Which occupied and virtual blocks of T1 and T2 matter: 6 electrons in 7 orbitals of the singlet N[Si]N

The singlet H₄N₂Si (SMILES N[Si]N, with its heavy atoms numbered from the left). It lies in the yz plane. Bond lengths in Å: N1–H5 1.01. We keep 6 electrons in 7 localized RHF/6-31G* orbitals, and freeze the other 26. Filled in the mean field: 1 = σ(N1–H5), 2 = px(N1), 3 = px(N3). Empty: 4 = px(Si), 5 = py(Si), 6 = σ*(N1–H5), 7 = outer px(N1). Outer orbitals lie beyond the valence shells.

H = Σ h_pq E_pq + ½ Σ (pq|rs)(E_pq E_rs − δ_qr E_ps), where E_pq = a_p†a_q + b_p†b_q, and a and b annihilate up and down electrons. Our bounds are for this finite model, defined by these rounded integrals, with h_pq = h_qp, (pq|rs) = (qp|rs) = (rs|pq) and all others zero. Repulsion integrals under 10 were replaced by their mean field. All energies are in millihartree.
h11 = −2941, h22 = −2394, h33 = −1800, h44 = −1453, h55 = −1317, h66 = −1897, h77 = −1311, h15 = 68, h16 = −270, h23 = −10, h24 = 242, h27 = 348, h34 = 36, h37 = −82, h47 = −204, h56 = −13
(11|11) = 755, (11|22) = 516, (11|33) = 199, (11|44) = 257, (11|55) = 251, (11|66) = 680, (11|77) = 478, (22|22) = 578, (22|33) = 205, (22|44) = 300, (22|55) = 296, (22|66) = 484, (22|77) = 519, (33|33) = 578, (33|44) = 300, (33|55) = 296, (33|66) = 193, (33|77) = 214, (44|44) = 354, (44|55) = 329, (44|66) = 246, (44|77) = 287, (55|55) = 376, (55|66) = 246, (55|77) = 284, (66|66) = 674, (66|77) = 457, (77|77) = 496
(12|12) = 40, (16|16) = 170, (17|17) = 18, (24|24) = 47, (26|26) = 20, (27|27) = 110, (34|34) = 47, (45|45) = 18, (47|47) = 42, (57|57) = 12, (67|67) = 23
(11|15) = −36, (11|16) = 49, (11|23) = −10, (11|24) = −99, (11|27) = −119, (11|34) = 11, (11|37) = 13, (11|47) = 89, (11|56) = −15, (22|15) = −16, (22|16) = 122, (22|24) = −100, (22|27) = −125, (22|34) = 21, (22|37) = 12, (22|47) = 99, (22|56) = −21, (33|24) = 21, (33|34) = −100, (33|37) = 33, (33|47) = −33, (44|16) = 40, (44|24) = 14, (44|27) = −30, (44|34) = 14, (55|15) = 11, (55|16) = 45, (55|27) = −32, (66|15) = −33, (66|16) = 12, (66|24) = −92, (66|27) = −116, (66|34) = 10, (66|37) = 12, (66|47) = 85, (66|56) = −16, (77|15) = −16, (77|16) = 114, (77|24) = −88, (77|27) = −122, (77|34) = 14, (77|37) = 12, (77|47) = 90, (77|56) = −20
(12|14) = −15, (12|17) = −15, (12|26) = 23, (12|46) = −11, (12|67) = −26, (14|26) = −10, (14|67) = 11, (15|24) = 10, (16|24) = −37, (16|27) = −75, (16|47) = 41, (16|56) = −18, (17|26) = −16, (17|67) = 15, (24|27) = 53, (24|47) = −36, (26|67) = −18, (27|47) = −49, (27|56) = 13, (34|37) = −16

We want the energy E of the lowest singlet to within 0.7, using only some blocks of the three-index conditions. A block takes each factor from one class of the mean field's orbitals: occupied (o), {1,2,3}; virtual (v), {4,5,6,7}. The variational 2-RDM (two-electron reduced density matrix) lower bound, or bootstrap, is a semidefinite program. Its unknowns are the one- and two-body moments (expectation values), and it minimizes ⟨H⟩ under conditions that the true state meets. The moments that it finds, the minimizer, need not be those of any state. They can be taken real, and averaged over spin rotations and the changes of orbitals' signs that leave H unchanged. We start with the sum rules ⟨N⟩ = 6, ⟨E_pq N⟩ = 6⟨E_pq⟩ and ⟨S²⟩ = 0, and with ⟨O†O⟩ ≥ 0 for every O that removes two electrons (the P condition), adds two (Q) or moves one (G). At each step we try further conditions, shortlist them, and from that list keep the cheapest that meets the target, or else the cheapest that gains at least half as much as the best. A new block can be a matrix of its own, or share one with other blocks, which adds the entries between them. If it joins the last matrix that we kept, we count only the rise in cost.

For orbital 1, say, α1 = a1†a1, β1 = b1†b1, α1′ = 1 − α1, n1 = E11, m1 = 2 − n1, and z1 projects on zero occupation. A configuration lists the number of electrons in each orbital. The upper bound comes from a truncated configuration-interaction (CI) trial state, here CISD (up to two electrons moved from 2220000), at −8798.19. Its main configurations, with their weights rounded down, are 2220000 97.6%, 0220020 0.69%, 1120011 0.28%, 2021001 0.27%, 2202000 0.26%, 2022000 0.25%. We build several such states with the help of full CI, which is affordable here, and pick one with a small error. Full CI also guides the search, by showing how much is left to gain. Numbers are computed in floating point unless they are called proved. Proved bounds are rounded outwards. Unproved energies and gains can be off by 1 in their last digit, as we round them so that they add up. Working uses the printed numbers, an expectation value given without working uses the unrounded moments, and a 0 may be a small number rounded.

Step 1. P, Q and G give −8801.34, which leaves a gap of 3.15. We show a few of the moments, rounded, in units of 10⁻⁴. We mostly pick ones that differ a lot from the trial state's, or that a test below depends on.
moment | meaning | trial state | minimizer
m1n6 | holes in σ(N1–H5) times electrons in σ*(N1–H5) | 321 | 373
m2m3 | holes in px(N1) times holes in px(N3) | 0 | 99
m2n6 | holes in px(N1) times electrons in σ*(N1–H5) | 49 | 108
m3n6 | holes in px(N3) times electrons in σ*(N1–H5) | 0 | 84
n4n6 | electrons in px(Si) times electrons in σ*(N1–H5) | 14 | 97
E42² | a pair from px(N1) to px(Si) | −996 | −1262
E61² | a pair from σ(N1–H5) to σ*(N1–H5) | −1648 | −1779
Against the trial state, the minimizer changes the terms of H that move no electrons by +5.4. Among the others, it saves most on moving a pair from σ(N1–H5) to σ*(N1–H5) (−2.2), then a pair from px(N1) to px(Si) (−1.2), then a pair from px(N1) to outer px(N1) (−1.2).
With K = n4 + n5 + n6 + n7 electrons excited, ⟨K(K − 1)⟩/⟨K⟩ would be 1 for double excitations alone. It is 0.98 in the trial state and 1.77 in the minimizer, whose excitations come in larger bunches.

To find the numbered tests, we scan thousands of simple three-index inequalities at the minimizer, and pick a few that it breaks, favouring short ones with a large estimated gain.

Erdahl's T2 condition is ⟨O†O + OO†⟩ ≥ 0 for any sum O of products of a creator followed by two annihilators. The three-body terms cancel.
(1) This tests the amplitude for moving two electrons from σ(N1–H5) and px(Si) to px(N1) and σ*(N1–H5) with the T2 operators u = a4†a1a6 and v = b2†a1b1, writing (u,v) for ⟨u†v + vu†⟩.
(u,u) = ⟨α1α4′α6 + α1′α4α6′⟩ = ⟨α6 + α1′α4 − α1′α6 − α4α6⟩ = 101 + 14 − 101 − 22 = −8, which is already impossible
(v,v) = ⟨α1β1β2′ + α1′β1′β2⟩ = ⟨β2′ + α1′β1′ − α1′β2′ − β1′β2′⟩ = 126 + 87 − 27 − 17 = 169
(u,v) = ⟨a6†b2†b1a4⟩ = 32
For O = 5u − v, (O,O) = 25(−8) + 169 − 10(32) = −351, which is impossible. The trial state gives 101.

T1 is like T2, but for products of three annihilators.
(2) This tests the spins and occupations of σ(N1–H5), px(N1) and σ*(N1–H5) with the T1 operators u = a1a2b6 and v = a1b2a6.
(u,u) = ⟨α1α2β6 + α1′α2′β6′⟩ = ⟨β6 + α1′α2′ − α1′β6 − α2′β6⟩ = 101 + 17 − 86 − 33 = −1, which is already impossible
(v,v) = ⟨α1β2α6 + α1′β2′α6′⟩ = ⟨α6 + α1′β2′ − α1′α6 − β2′α6⟩ = 101 + 27 − 101 − 33 = −6, which is already impossible
(u,v) = ⟨−a2†b6†b2a6⟩ = 12
For O = u − v, (O,O) = −1 + (−6) − 2(12) = −31, which is impossible. The trial state gives 2.2.

A condition's cost is its number of Lagrange multipliers: one for an equation or inequality, and r(r + 1)/2 for each spin block with r rows, which makes 3724 for P, Q and G. Its least eigenvalue is that of its matrix at the current minimizer, in the moments' units, with a row for each distinct product of operators. Its gain is the rise in the bound when we add it and solve again.
condition | cost | least eigenvalue | gain
T1 on ooo | 37 | 9781 | 0.00
T1 on oov | 744 | −19 | 0.61
T1 on ovv | 1347 | −12 | 0.66
T1 on vvv | 220 | 9779 | 0.00
T2 on o†oo | 423 | −2.6 | 0.00
T2 on o†ov | 3294 | −17 | 0.47
T2 on o†vv | 1347 | 9756 | 0.00
T2 on v†oo | 744 | 9767 | 0.00
T2 on v†ov | 5832 | −20 | 0.75
T2 on v†vv | 2380 | −4.2 | 0.02
We keep T1 on oov, and the gap falls to 2.54.

Step 2. The unit is now 10⁻⁵.
moment | meaning | trial state | minimizer
z1 | σ(N1–H5) empty | 700 | 808
m1n6 | holes in σ(N1–H5) times electrons in σ*(N1–H5) | 3214 | 3602
m3n6 | holes in px(N3) times electrons in σ*(N1–H5) | 0 | 687
n4n6 | electrons in px(Si) times electrons in σ*(N1–H5) | 141 | 915
E61² | a pair from σ(N1–H5) to σ*(N1–H5) | −16477 | −17376
⟨K(K − 1)⟩/⟨K⟩ is 1.55, against 0.98 in the trial state.

(3) This tests the spins and occupations of σ(N1–H5), px(N1) and σ*(N1–H5) with the T2 operators u = b1†a1a2, v = b5†a2a5 and w = b6†a2a6.
(u,u) = ⟨α1β1′α2 + α1′β1α2′⟩ = ⟨β1′ − α1′β1′ + α1′α2′ − β1′α2′⟩ = 1014 − 808 + 141 − 276 = 71
(v,v) = ⟨α2α5β5′ + α2′α5′β5⟩ = ⟨α5 − α2′α5 + α2′β5 − α5β5⟩ = 78 − 62 + 64 − 4 = 76
(w,w) = ⟨α2α6β6′ + α2′α6′β6⟩ = ⟨α6 − α2′α6 + α2′β6 − α6β6⟩ = 1021 − 160 + 237 − 792 = 306
(u,v) = ⟨a1†b5†b1a5⟩ = 59
(u,w) = ⟨a1†b6†b1a6⟩ = 157
(v,w) = ⟨−a5†b6†b5a6⟩ = 4
For O = 2u − v − w, (O,O) = 4(71) + 76 + 306 − 4(59) − 4(157) + 2(4) = −190, which is impossible. The trial state gives 24.1.

(4) This tests the amplitude for moving an electron from px(Si) to outer px(N1) with the T1 operators u = a1a6b7, v = b1a6a7 and w = a1a4b6.
(u,u) = ⟨α1α6β7 + α1′α6′β7′⟩ = ⟨α1′ − α1′α6 − α1′β7 + α6β7⟩ = 1014 − 979 − 165 + 136 = 6
(v,v) = ⟨β1α6α7 + β1′α6′α7′⟩ = ⟨β1′ − β1′α6 − β1′α7 + α6α7⟩ = 1014 − 822 − 165 + 53 = 80
(w,w) = ⟨α1α4β6 + α1′α4′β6′⟩ = ⟨α1′ − α1′α4 − α1′β6 + α4β6⟩ = 1014 − 160 − 822 + 258 = 290
(u,v) = ⟨−a1†b7†b1a7⟩ = 60
(u,w) = ⟨a6†b7†b6a4⟩ = 73
(v,w) = 0
For O = 4u − 2v − w, (O,O) = 16(6) + 4(80) + 290 − 16(60) − 8(73) + 4(0) = −838, which is impossible. The trial state gives 363.

From here on we list a block on its own only if its least eigenvalue is negative, and among the six lowest for single blocks. We try only a few shared matrices: up to five that add a block to the last matrix that we kept and, from step 3, up to two that pair new blocks of the other type, T1 or T2. Where there are more to choose from, we compare their least eigenvalues, and favour low ones. We solve with 12 conditions, and list 8.
condition | cost | least eigenvalue | gain
T1 on ovv | 1347 | −67 | 0.38
T2 on o†oo | 423 | −8.1 | 0.00
T2 on o†ov | 3294 | −74 | 0.13
T2 on v†ov | 5832 | −71 | 0.25
T2 on v†vv | 2380 | −40 | 0.03
T1 on oov and ooo in one matrix | 337 | −32 | 0.06
T1 on oov and ovv in one matrix | 3291 | −101 | 0.74
T1 on oov and vvv in one matrix | 988 | −121 | 0.68
We keep T1 on oov and vvv in one matrix, and the gap falls to 1.86.

Step 3.
moment | meaning | trial state | minimizer
z1 | σ(N1–H5) empty | 700 | 776
m1n6 | holes in σ(N1–H5) times electrons in σ*(N1–H5) | 3214 | 3517
m3n6 | holes in px(N3) times electrons in σ*(N1–H5) | 0 | 595
n4n6 | electrons in px(Si) times electrons in σ*(N1–H5) | 141 | 835
E61² | a pair from σ(N1–H5) to σ*(N1–H5) | −16477 | −17266
⟨K(K − 1)⟩/⟨K⟩ is 1.38, against 0.98 in the trial state.

(5) This tests the amplitude for moving a pair from σ*(N1–H5) to outer px(N1) with the T1 operators u = a1a6b6 and v = a1a7b7.
(u,u) = ⟨α1α6β6 + α1′α6′β6′⟩ = ⟨α1′ − α1′α6 − α1′β6 + α6β6⟩ = 978 − 965 − 794 + 775 = −6, which is already impossible
(v,v) = ⟨α1α7β7 + α1′α7′β7′⟩ = ⟨α1′ − α1′α7 − α1′β7 + α7β7⟩ = 978 − 80 − 134 + 268 = 1032
(u,v) = ⟨a7†b7†b6a6⟩ = 150
For O = 7u − v, (O,O) = 49(−6) + 1032 − 14(150) = −1362, which is impossible. The trial state gives 786.

(6) This tests the spins and occupations of σ(N1–H5), px(N1) and σ*(N1–H5) with the T2 operators u = b1†a1a6, v = b2†a2a6 and w = b5†a5a6.
(u,u) = ⟨α1β1′α6 + α1′β1α6′⟩ = ⟨α1′ − α1′β1′ − α1′α6 + β1′α6⟩ = 978 − 776 − 965 + 794 = 31
(v,v) = ⟨α2β2′α6 + α2′β2α6′⟩ = ⟨α2′ − α2′β2′ − α2′α6 + β2′α6⟩ = 1211 − 923 − 158 + 233 = 363
(w,w) = ⟨α5β5′α6 + α5′β5α6′⟩ = ⟨β5 − α5β5 + α5α6 − β5α6⟩ = 39 − 2 + 21 − 15 = 43
(u,v) = ⟨−a1†b2†b1a2⟩ = −136
(u,w) = ⟨−a1†b5†b1a5⟩ = −24
(v,w) = ⟨−a2†b5†b2a5⟩ = −3
For O = 5u + 2v + 2w, (O,O) = 25(31) + 4(363) + 4(43) + 20(−136) + 20(−24) + 8(−3) = −825, which is impossible. The trial state gives 217.

We solve with 12 conditions, and list 7.
condition | cost | least eigenvalue | gain
T1 on ovv | 1347 | −52 | 0.15
T2 on o†ov | 3294 | −63 | 0.14
T2 on v†ov | 5832 | −26 | 0.04
T1 on oov, vvv and ooo in one matrix | 501 | −30 | 0.11
T1 on oov, vvv and ovv in one matrix | 4323 | −67 | 0.57
T2 on o†ov and v†ov in one matrix | 17766 | −108 | 0.48
T2 on o†ov and v†vv in one matrix | 11146 | −81 | 0.30
We keep T1 on oov, vvv and ovv in one matrix, and the gap falls to 1.29.

Step 4. The unit is now 10⁻⁴.
moment | meaning | trial state | minimizer
m1n4 | holes in σ(N1–H5) times electrons in px(Si) | 15 | 48
m3n6 | holes in px(N3) times electrons in σ*(N1–H5) | 0 | 33
n4n6 | electrons in px(Si) times electrons in σ*(N1–H5) | 14 | 56
E61² | a pair from σ(N1–H5) to σ*(N1–H5) | −1648 | −1708
E61E72 | electrons from σ(N1–H5) to σ*(N1–H5) and from px(N1) to outer px(N1) | 989 | 1033
Against the trial state, the minimizer changes the terms of H that move no electrons by +3.21. Among the others, it saves most on moving a pair from σ(N1–H5) to σ*(N1–H5) (−1.03), then two electrons from σ(N1–H5) and px(N1) to σ*(N1–H5) and outer px(N1) (−0.68), then a pair from px(N3) to px(Si) (−0.43).
⟨K(K − 1)⟩/⟨K⟩ is 1.21, against 0.98 in the trial state.

We solve with 10 conditions, and list 5.
condition | cost | least eigenvalue | gain
T2 on o†ov | 3294 | −0.53 | 0.00
T2 on v†ov | 5832 | −0.56 | 0.01
T1 on oov, vvv, ovv and ooo in one matrix | 903 | −3.6 | 0.12
T2 on o†ov and v†ov in one matrix | 17766 | −2.3 | 0.09
T2 on o†ov and v†vv in one matrix | 11146 | −2.2 | 0.10
The last addition has cut the gain of T2 on o†ov from 0.14 to 0.00. We keep T1 on oov, vvv, ovv and ooo in one matrix, and the gap falls to 1.17.

Step 5.
moment | meaning | trial state | minimizer
m1n4 | holes in σ(N1–H5) times electrons in px(Si) | 15 | 48
m3n6 | holes in px(N3) times electrons in σ*(N1–H5) | 0 | 31
n4n6 | electrons in px(Si) times electrons in σ*(N1–H5) | 14 | 49
E61² | a pair from σ(N1–H5) to σ*(N1–H5) | −1648 | −1705
E61E72 | electrons from σ(N1–H5) to σ*(N1–H5) and from px(N1) to outer px(N1) | 989 | 1033
⟨K(K − 1)⟩/⟨K⟩ is 1.20, against 0.98 in the trial state.

We solve with 8 conditions, and list 4.
condition | cost | least eigenvalue | gain
T2 on o†ov | 3294 | −0.41 | 0.00
T2 on v†ov | 5832 | −0.82 | 0.01
T2 on o†vv and v†ov in one matrix | 12651 | −1.8 | 0.09
T2 on o†ov and v†vv in one matrix | 11146 | −1.7 | 0.09
We keep T2 on o†ov and v†vv in one matrix, and the gap falls to 1.08.

Step 6.
moment | meaning | trial state | minimizer
m2 | holes in px(N1) | 204 | 225
n4 | electrons in px(Si) | 158 | 181
n4n6 | electrons in px(Si) times electrons in σ*(N1–H5) | 14 | 37
E61² | a pair from σ(N1–H5) to σ*(N1–H5) | −1648 | −1700
E61E72 | electrons from σ(N1–H5) to σ*(N1–H5) and from px(N1) to outer px(N1) | 989 | 1039

We solve with 8 conditions, and list 5.
condition | cost | least eigenvalue | gain
T2 on v†ov | 5832 | −0.05 | 0.00
T2 on o†ov, v†vv and o†oo in one matrix | 4635 | −0.36 | 0.03
T2 on o†ov, v†vv and o†vv in one matrix | 8955 | −1.2 | 0.05
T2 on o†ov, v†vv and v†oo in one matrix | 6360 | −2.1 | 0.14
T2 on o†ov, v†vv and v†ov in one matrix | 21768 | −1.2 | 0.07
We keep T2 on o†ov, v†vv and v†oo in one matrix, and the gap falls to 0.94.

Step 7.
moment | meaning | trial state | minimizer
m2 | holes in px(N1) | 204 | 220
m3 | holes in px(N3) | 64 | 75
n4 | electrons in px(Si) | 158 | 179
E61² | a pair from σ(N1–H5) to σ*(N1–H5) | −1648 | −1698
E61E72 | electrons from σ(N1–H5) to σ*(N1–H5) and from px(N1) to outer px(N1) | 989 | 1026
Against the trial state, the minimizer changes the terms of H that move no electrons by +2.71. Among the others, it saves most on moving a pair from σ(N1–H5) to σ*(N1–H5) (−0.86), then two electrons from σ(N1–H5) and px(N1) to σ*(N1–H5) and outer px(N1) (−0.50), then a pair from px(N3) to px(Si) (−0.38).

We solve with 6 conditions, and list 3.
condition | cost | least eigenvalue | gain
T2 on o†ov, v†vv, v†oo and o†oo in one matrix | 5715 | −0.39 | 0.06
T2 on o†ov, v†vv, v†oo and o†vv in one matrix | 10899 | −0.67 | 0.03
T2 on o†ov, v†vv, v†oo and v†ov in one matrix | 25800 | −2.5 | 0.13
We keep T2 on o†ov, v†vv, v†oo and v†ov in one matrix, and the gap falls to 0.81.

We stop here, at our limit of seven steps.

T2′ extends T2 by letting each of its two squares add its own single annihilators, on any of the same orbitals, to O.
These seven additions cost 50264, and fall short of the target. Leaving out each matrix in turn would lose 0.04 and 0.36. For comparison, P, Q and G would leave 1.17 with all of T1 at a cost of 6958, or 0.68 with all of T2′ at a cost of 74781.

For the conditions that we kept, the Lagrange multipliers write H as a constant plus terms with nonnegative expectation values (a sum-of-squares certificate, too long to print). Rounding them and the trial state, checking in exact arithmetic and rounding the result outwards proves −8799.00 ≤ E ≤ −8798.18.
Evaluating the certificate in the trial state shows where the remaining gap is, rounded so as to add up: 0.03 in P, 0.01 in Q, 0.28 in G, 0.07 in T1 on oov, vvv, ovv and ooo in one matrix and 0.42 in T2 on o†ov, v†vv, v†oo and v†ov in one matrix. Full CI gives −8798.81, so 0.62 of the gap is the trial state's own error.